Covering a molecule with small reduced density matrices: 6 electrons in 6 orbitals of Zn(NH₃)₂(CN)₂ with its C12–N13 bond stretched to 2.25 Å

Zn(NH₃)₂(CN)₂, tetrahedral at the metal, with its C12–N13 bond stretched from 1.17 to 2.25 Å. Bond lengths in Å: Zn–C12 1.90. We keep 6 electrons in 6 atom-centred combinations of RHF/6-31G orbitals, and freeze the other 70. They are 1 = sp(Zn→C12), 2 = s(C12), 3 = p(C12→N13), 4 = p(N13→C12), 5 = pz(C12), 6 = p(C12).

H = Σ h_pq E_pq + ½ Σ (pq|rs)(E_pq E_rs − δ_qr E_ps), where E_pq = a_p†a_q + b_p†b_q, and a and b annihilate up and down electrons. Our bounds are for this finite model, defined by these rounded integrals, with h_pq = h_qp, (pq|rs) = (qp|rs) = (rs|pq) and all others zero. Repulsion integrals under 2 were replaced by their mean field. All energies are in millihartree.
h11 = −1328, h22 = −2758, h33 = −2566, h44 = −1755, h55 = −2354, h66 = −2503, h12 = −440, h13 = 21, h14 = −7, h16 = −14, h23 = −54, h24 = −45, h26 = 8, h34 = −69, h36 = −2, h46 = −5
(11|11) = 316, (11|22) = 307, (11|33) = 271, (11|44) = 153, (11|55) = 275, (11|66) = 281, (22|22) = 645, (22|33) = 563, (22|44) = 231, (22|55) = 528, (22|66) = 593, (33|33) = 639, (33|44) = 308, (33|55) = 499, (33|66) = 559, (44|44) = 711, (44|55) = 246, (44|66) = 256, (55|55) = 502, (55|66) = 500, (66|66) = 624
(12|12) = 11, (13|13) = 14, (15|15) = 17, (16|16) = 8, (23|23) = 90, (25|25) = 94, (26|26) = 115, (34|34) = 8, (35|35) = 32, (36|36) = 38, (45|45) = 2, (56|56) = 27
(11|12) = 10, (11|13) = −26, (11|14) = −4, (11|16) = 8, (11|23) = −35, (11|24) = 4, (11|26) = 11, (11|34) = −4, (22|12) = 38, (22|14) = −4, (22|16) = −5, (22|23) = −61, (22|24) = 10, (22|26) = 6, (22|34) = −19, (22|36) = 3, (33|12) = 39, (33|13) = 26, (33|14) = −2, (33|16) = −7, (33|23) = 32, (33|24) = 5, (33|26) = 2, (33|34) = −11, (44|12) = 17, (44|13) = 23, (44|14) = −6, (44|23) = 38, (44|24) = −6, (44|26) = 2, (44|34) = −15, (55|12) = 36, (55|13) = 9, (55|14) = −3, (55|16) = −4, (55|23) = −3, (55|24) = 4, (55|34) = −11, (66|12) = 38, (66|13) = 14, (66|14) = −3, (66|16) = −7, (66|24) = 5, (66|26) = −2, (66|34) = −15
(12|13) = −2, (12|26) = −5, (13|16) = −2, (13|23) = 22, (13|26) = −2, (13|36) = −2, (14|23) = 2, (15|25) = 23, (15|35) = 5, (16|26) = 18, (16|36) = 6, (23|24) = −7, (23|26) = 3, (23|34) = 6, (25|35) = 17, (26|36) = 22, (36|46) = −2

We want to raise a lower bound on the energy E of the lowest singlet by treating small clusters of orbitals exactly. Which clusters should they be, and how much does it matter that they agree where they overlap? The variational 2-RDM (two-electron reduced density matrix) lower bound, or bootstrap, is a semidefinite program. Its unknowns are the one- and two-body moments (expectation values), and it minimizes ⟨H⟩ under conditions that the true state meets. The moments that it finds, the minimizer, need not be those of any state. They can be taken real, and averaged over spin rotations and the changes of orbitals' signs that leave H unchanged. We start with the sum rules ⟨N⟩ = 6, ⟨E_pq N⟩ = 6⟨E_pq⟩ and ⟨S²⟩ = 0, and with ⟨O†O⟩ ≥ 0 for every O that removes two electrons (the P condition), adds two (Q) or moves one (G). At each step we try several further conditions, and keep the cheapest that gains at least two thirds as much as the best.

For orbital 1, say, α1 = a1†a1, β1 = b1†b1, α1′ = 1 − α1, n1 = E11, m1 = 2 − n1, q1 = n1 − 1, S1 is its spin, and z1, s1 and d1 project on zero, single and double occupation. A configuration lists the number of electrons in each orbital. The upper bound comes from a trial state, here the lowest singlet eigenvector, at −8735.639. Its main configurations, with their weights rounded down, are 021120 41.3%, 111120 26.7%, 020220 11.2%, 110220 5.5%, 201120 3.0%, 022020 3.0%. Numbers are computed in floating point unless they are called proved. Proved bounds are rounded outwards. Unproved energies and gains can be off by 1 in their last digit, as we round them so that they add up. Working uses the printed numbers, an expectation value given without working uses the unrounded moments, and a 0 may be a small number rounded.

Step 1. P, Q and G give −8742.364, which leaves a gap of 6.725. We show a few of the moments, rounded, in units of 10⁻⁴. We mostly pick ones that differ a lot from the trial state's, or that a test below depends on.
moment | meaning | trial state | minimizer
m5 | holes in pz(C12) | 364 | 681
s2 | s(C12) singly occupied | 3597 | 3654
z5 | pz(C12) empty | 182 | 311
S1·S2 | spin correlation of sp(Zn→C12) and s(C12) | −2661 | −2750
S4·S6 | spin correlation of p(N13→C12) and p(C12) | −4 | −76
E31 | an electron from sp(Zn→C12) to p(C12→N13) | −1420 | −1515
E62² | a pair from s(C12) to p(C12) | −1456 | −1651
Against the trial state, the minimizer changes the terms of H that move no electrons by −1.42. Among the others, it saves most on moving a pair from s(C12) to p(C12) (−2.25), then an electron from sp(Zn→C12) to p(C12→N13) (−2.12), then an electron from s(C12) to p(C12→N13) (−2.03).

Erdahl's T1 condition is ⟨O†O + OO†⟩ ≥ 0 for any sum O of products of three annihilators. The three-body terms cancel. T2 is like T1, but for products of a creator followed by two annihilators. The negative eigenvalues of the whole T1 matrix, over spin orbitals, add up to −2355 in those units, with most weight on products of the orbitals 246 (6%), 134 (6%), 236 (6%) and 566 (6%). Those of T2 add up to −10453, led by 6†12 (3%), 4†26 (2%), 3†26 (2%) and 6†34 (2%).

To find the numbered tests, we scan thousands of simple inequalities at the minimizer, and pick a few that it breaks, favouring short ones with a large estimated gain.

(1) This tests the spins and occupations of sp(Zn→C12), s(C12) and p(C12) with the T2 operators u = b2†a1a2, v = b5†a1a5 and w = b6†a1a6, writing (u,v) for ⟨u†v + vu†⟩.
(u,u) = ⟨α1α2β2′ + α1′α2′β2⟩ = ⟨½ s2 + ⅔ S1·S2⟩ = ½(3654) + ⅔(−2750) ≈ −6.3, which is already impossible
(v,v) = ⟨α1α5β5′ + α1′α5′β5⟩ = ⟨½ m5 − z5 + ⅔ S1·S5⟩ = ½(681) − 311 + ⅔(−36) = 5.5
(w,w) = ⟨α1α6β6′ + α1′α6′β6⟩ = ⟨½ n6 − d6 + ⅔ S1·S6⟩ = ½(706) − 309 + ⅔(−51) = 10
(u,v) = ⟨−a2†b5†b2a5⟩ = ⟨⅔ S2·S5⟩ = ⅔(16) ≈ 10.7
(u,w) = ⟨−a2†b6†b2a6⟩ = ⟨⅔ S2·S6⟩ = ⅔(35) ≈ 23.3
(v,w) = ⟨−a5†b6†b5a6⟩ = ⟨⅔ S5·S6⟩ = ⅔(1) ≈ 0.7
For O = 2u − v − w, (O,O) = 4(−6.3) + 5.5 + 10 − 4(10.7) − 4(23.3) + 2(0.7) ≈ −144, which is impossible. The trial state gives 105.

(2) An odd number of electrons in sp(Zn→C12) leaves a net spin. With Y = q1 and T = S1 + 2 S2, Y + 2Tz is odd, so its square is at least 1, and averaging over rotations gives 3Y² + 4T² ≥ 3.
⟨Y²⟩ = ⟨1 − s1⟩ = 10000 − 4048 = 5952
⟨T²⟩ = ⟨¾ s1 + 3 s2 + 4 S1·S2⟩ = ¾(4048) + 3(3654) + 4(−2750) = 2998
⟨3Y² + 4T² − 3⟩ = 3(5952) + 4(2998) − 30000 = −152, which is impossible. The trial state gives 588.

We can ask that a few orbitals have a positive reduced density matrix, with only the electron numbers and spins that the other orbitals can complete. Its higher moments are new unknowns, shared with any other condition on those orbitals.
A condition's cost is its number of Lagrange multipliers: one for an equation or inequality, and r(r + 1)/2 for each spin block with r rows, which makes 2034 for P, Q and G. Its least eigenvalue is that of its matrix at the current minimizer, in the moments' units, with a row for each distinct product of operators. Its gain is the rise in the bound when we add it and solve again. A density matrix has a row for each allowed state. Higher moments are chosen to make the least eigenvalue as large as possible, even where kept conditions share them.
We rank the small sets of orbitals by an estimate of their gain, and try the leading ones and a few others. Once we have kept two sets of four orbitals, we rank only sets of three, and try a set of four only if a test points to it or it was a runner-up in the last step.
condition | cost | least eigenvalue | gain
density matrix of {1,2} | 15 | −3.1 | 0.134
density matrix of {1,2,3} | 105 | −5.9 | 1.757
density matrix of {1,2,4} | 105 | −4.1 | 1.027
density matrix of {1,2,6} | 105 | −4.6 | 1.137
density matrix of {1,4,5} | 105 | 0.09 | 0.000
density matrix of {1,2,3,4} | 860 | −2.9 | 4.541
density matrix of {1,2,3,6} | 860 | −2.8 | 3.378
density matrix of {1,2,5,6} | 860 | −2.1 | 1.648
We keep the density matrix of {1,2,3,4}, and the gap falls to 2.184.

T2′ extends T2 by letting each of its two squares add its own single annihilators, on any of the same orbitals, to O. Braces limit O to some orbitals. Doublet or quartet limits O to that spin. An independent density matrix keeps its higher moments to itself, which matters only if it has two or more orbitals in common with another. Three-positivity is ⟨O†O⟩ ≥ 0 for every O with terms of degree one and three, with the three-body moments as new unknowns.
How much of that density matrix was needed? Each of these follows from it, and is tried in its place.
condition | cost | least eigenvalue | gain | part of its gain
T1 on {1,2,3,4} | 220 | −47 | 0.926 | 20%
quartet T2 on {1,2,3,4} | 300 | −71 | 3.894 | 86%
density matrices of {1,2,3}, {1,2,4}, {1,3,4} and {2,3,4} | 420 | −6.0 | 2.843 | 63%
independent density matrices of {1,2,3}, {1,2,4}, {1,3,4} and {2,3,4} | 420 | – | 2.592 | 57%
T2′ on {1,2,3,4} | 2928 | −119 | 4.325 | 95%
T1 on {1,2,3,4} plus T2′ on {1,2,3,4} | 3148 | – | 4.343 | 96%
three-positivity on {1,2,3,4} | 5732 | −86 | 4.484 | 99%

Step 2.
moment | meaning | trial state | minimizer
m5 | holes in pz(C12) | 364 | 563
n6 | electrons in p(C12) | 539 | 705
z5 | pz(C12) empty | 182 | 270
E31 | an electron from sp(Zn→C12) to p(C12→N13) | −1420 | −1478
E65E53 | electrons from pz(C12) to p(C12) and from p(C12→N13) to pz(C12) | −22 | −104

(3) This tests the amplitude for moving an electron from p(C12→N13) to p(C12) with the T2 operators u = b5†a2a5, v = b5†a3a5 and w = b5†a5a6.
(u,u) = ⟨α2α5β5′ + α2′α5′β5⟩ = ⟨½ m5 − z5 + ⅔ S2·S5⟩ = ½(563) − 270 + ⅔(−5) ≈ 8.2
(v,v) = ⟨α3α5β5′ + α3′α5′β5⟩ = ⟨½ m5 − z5 + ⅔ S3·S5⟩ = ½(563) − 270 + ⅔(−7) ≈ 6.8
(w,w) = ⟨α5β5′α6 + α5′β5α6′⟩ = ⟨½ m5 − z5 + ⅔ S5·S6⟩ = ½(563) − 270 + ⅔(−17) ≈ 0.2
(u,v) = ⟨−a3†a2α5′ + a3†a2β5′⟩ = ⟨⅙ E32m5 − ⅓ E35E52⟩ = ⅙(−35) − ⅓(1) ≈ −6.2
(u,w) = ⟨a6†a2α5′ − a6†a2β5′⟩ = ⟨−⅙ E62m5 + ⅓ E65E52⟩ = −⅙(−67) + ⅓(−75) ≈ −13.8
(v,w) = ⟨a6†a3α5′ − a6†a3β5′⟩ = ⟨−⅙ E63m5 + ⅓ E65E53⟩ = −⅙(−90) + ⅓(−104) ≈ −19.7
For O = u + v + w, (O,O) = 8.2 + 6.8 + 0.2 + 2(−6.2) + 2(−13.8) + 2(−19.7) ≈ −64, which is impossible. The trial state gives 0.

condition | cost | least eigenvalue | gain if independent | gain
density matrix of {1,2,6} | 105 | −1.3 | 0.120 | 0.148
density matrix of {2,5,6} | 105 | −2.5 | – | 0.125
density matrix of {3,4,6} | 105 | −3.8 | 0.234 | 0.283
density matrix of {1,2,3,6} | 860 | −0.78 | 1.015 | 1.165
density matrix of {1,2,5,6} | 860 | −1.1 | 0.638 | 0.679
density matrix of {2,3,4,6} | 860 | −1.8 | 1.001 | 1.073
density matrix of {2,3,5,6} | 860 | −1.7 | 0.987 | 1.008
We keep the density matrix of {1,2,3,6}, and the gap falls to 1.019.

Step 3.
moment | meaning | trial state | minimizer
m5 | holes in pz(C12) | 364 | 471
z5 | pz(C12) empty | 182 | 234
S4·S6 | spin correlation of p(N13→C12) and p(C12) | −4 | −34
E35² | a pair from pz(C12) to p(C12→N13) | −190 | −383
E65E53 | electrons from pz(C12) to p(C12) and from p(C12→N13) to pz(C12) | −22 | −56

The negative eigenvalues of T1 add up to −311, led by 566 (18%), 344 (15%), 256 (12%) and 334 (8%). Those of T2 add up to −1359, led by 6†34 (10%), 5†34 (5%), 4†56 (5%) and 4†36 (5%).

(4) This tests the amplitude for moving an electron from p(C12→N13) to p(C12) with the T2 operators u = b5†a3a5, v = b5†a5a6 and w = b5†a4a5.
(u,u) = ⟨α3α5β5′ + α3′α5′β5⟩ = ⟨½ m5 − z5 + ⅔ S3·S5⟩ = ½(471) − 234 + ⅔(−4) ≈ −1.2, which is already impossible
(v,v) = ⟨α5β5′α6 + α5′β5α6′⟩ = ⟨½ m5 − z5 + ⅔ S5·S6⟩ = ½(471) − 234 + ⅔(−1) ≈ 0.8
(w,w) = ⟨α4α5β5′ + α4′α5′β5⟩ = ⟨½ m5 − z5 + ⅔ S4·S5⟩ = ½(471) − 234 + ⅔(4) ≈ 4.2
(u,v) = ⟨a6†a3α5′ − a6†a3β5′⟩ = ⟨−⅙ E63m5 + ⅓ E65E53⟩ = −⅙(−71) + ⅓(−56) ≈ −6.8
(u,w) = ⟨−a4†a3α5′ + a4†a3β5′⟩ = ⟨⅙ E43m5 − ⅓ E45E53⟩ = ⅙(351) − ⅓(170) ≈ 1.8
(v,w) = ⟨a6†a4α5′ − a6†a4β5′⟩ = ⟨−⅙ E64m5 + ⅓ E65E54⟩ = −⅙(58) + ⅓(36) ≈ 2.3
For O = 2u + 2v − w, (O,O) = 4(−1.2) + 4(0.8) + 4.2 + 8(−6.8) − 4(1.8) − 4(2.3) ≈ −68, which is impossible. The trial state gives 0.

condition | cost | least eigenvalue | gain if independent | gain
density matrix of {2,5,6} | 105 | −0.59 | 0.018 | 0.018
density matrix of {3,4,6} | 105 | −3.2 | 0.157 | 0.198
density matrix of {3,5,6} | 105 | −0.91 | 0.012 | 0.013
density matrix of {4,5,6} | 105 | −0.61 | – | 0.006
density matrix of {2,3,4,6} | 860 | −1.3 | 0.662 | 0.748
density matrix of {2,3,5,6} | 860 | −0.76 | 0.457 | 0.584
density matrix of {3,4,5,6} | 860 | −1.1 | 0.196 | 0.254
We keep the density matrix of {2,3,4,6}, and the gap falls to 0.271.

Step 4. The unit is now 10⁻⁵.
moment | meaning | trial state | minimizer
m5 | holes in pz(C12) | 3639 | 3962
z5 | pz(C12) empty | 1819 | 1977
S4·S5 | spin correlation of p(N13→C12) and pz(C12) | 0 | −15
S4·S6 | spin correlation of p(N13→C12) and p(C12) | −38 | −97
E35² | a pair from pz(C12) to p(C12→N13) | −1899 | −2693
Against the trial state, the minimizer changes the terms of H that move no electrons by +0.181. Among the others, it saves most on moving a pair from pz(C12) to p(C12→N13) (−0.254), then a pair from s(C12) to p(C12) (−0.187), then two electrons from pz(C12) to s(C12) and p(C12→N13) (−0.173).

(5) The spin of p(N13→C12) can couple to pz(C12) only while that holds one electron, and S4·S5 is −¾ in a singlet and ¼ in a triplet. So S4·S5 ≥ −¾ s5.
⟨¾ s5 + S4·S5⟩ = ¾(9) + (−15) = −8.25, which is impossible. The trial state gives 0.

condition | cost | least eigenvalue | gain if independent | gain
density matrix of {4,5} | 15 | −1.5 | – | 0.002
density matrix of {1,4,6} | 105 | 1.2 | 0.000 | 0.000
density matrix of {2,4,5} | 105 | −1.1 | 0.006 | 0.006
density matrix of {3,4,5} | 105 | −0.83 | 0.003 | 0.003
density matrix of {3,5,6} | 105 | −1.9 | 0.003 | 0.003
density matrix of {2,3,5,6} | 860 | −1.6 | 0.071 | 0.161
We keep the density matrix of {2,3,5,6}, and the gap falls to 0.110.

In one more step we solve with 4 conditions, but the one that we would keep narrows the gap by only 1%. We stop without it.

These four additions cost 3440. Leaving out each addition in turn would lose 0.678, 0.617, 0.325 and 0.161. For comparison, P, Q and G would leave 3.098 with the density matrices of all triples at a cost of 2100, or 2.715 with all of T1 at a cost of 2695, or 0.108 with all of T2′ at a cost of 30201.

For the conditions that we kept, the Lagrange multipliers write H as a constant plus terms with nonnegative expectation values (a sum-of-squares certificate, too long to print). Rounding them and the trial state, checking in exact arithmetic and rounding the result outwards proves −8735.749 ≤ E ≤ −8735.638.
Evaluating the certificate in the trial state shows where the remaining gap is, rounded so as to add up: 0.027 in P, 0.030 in Q, 0.015 in G, 0.014 in the density matrix of {1,2,3,4}, 0.010 in the density matrix of {1,2,3,6}, 0.006 in the density matrix of {2,3,4,6} and 0.008 in the density matrix of {2,3,5,6}.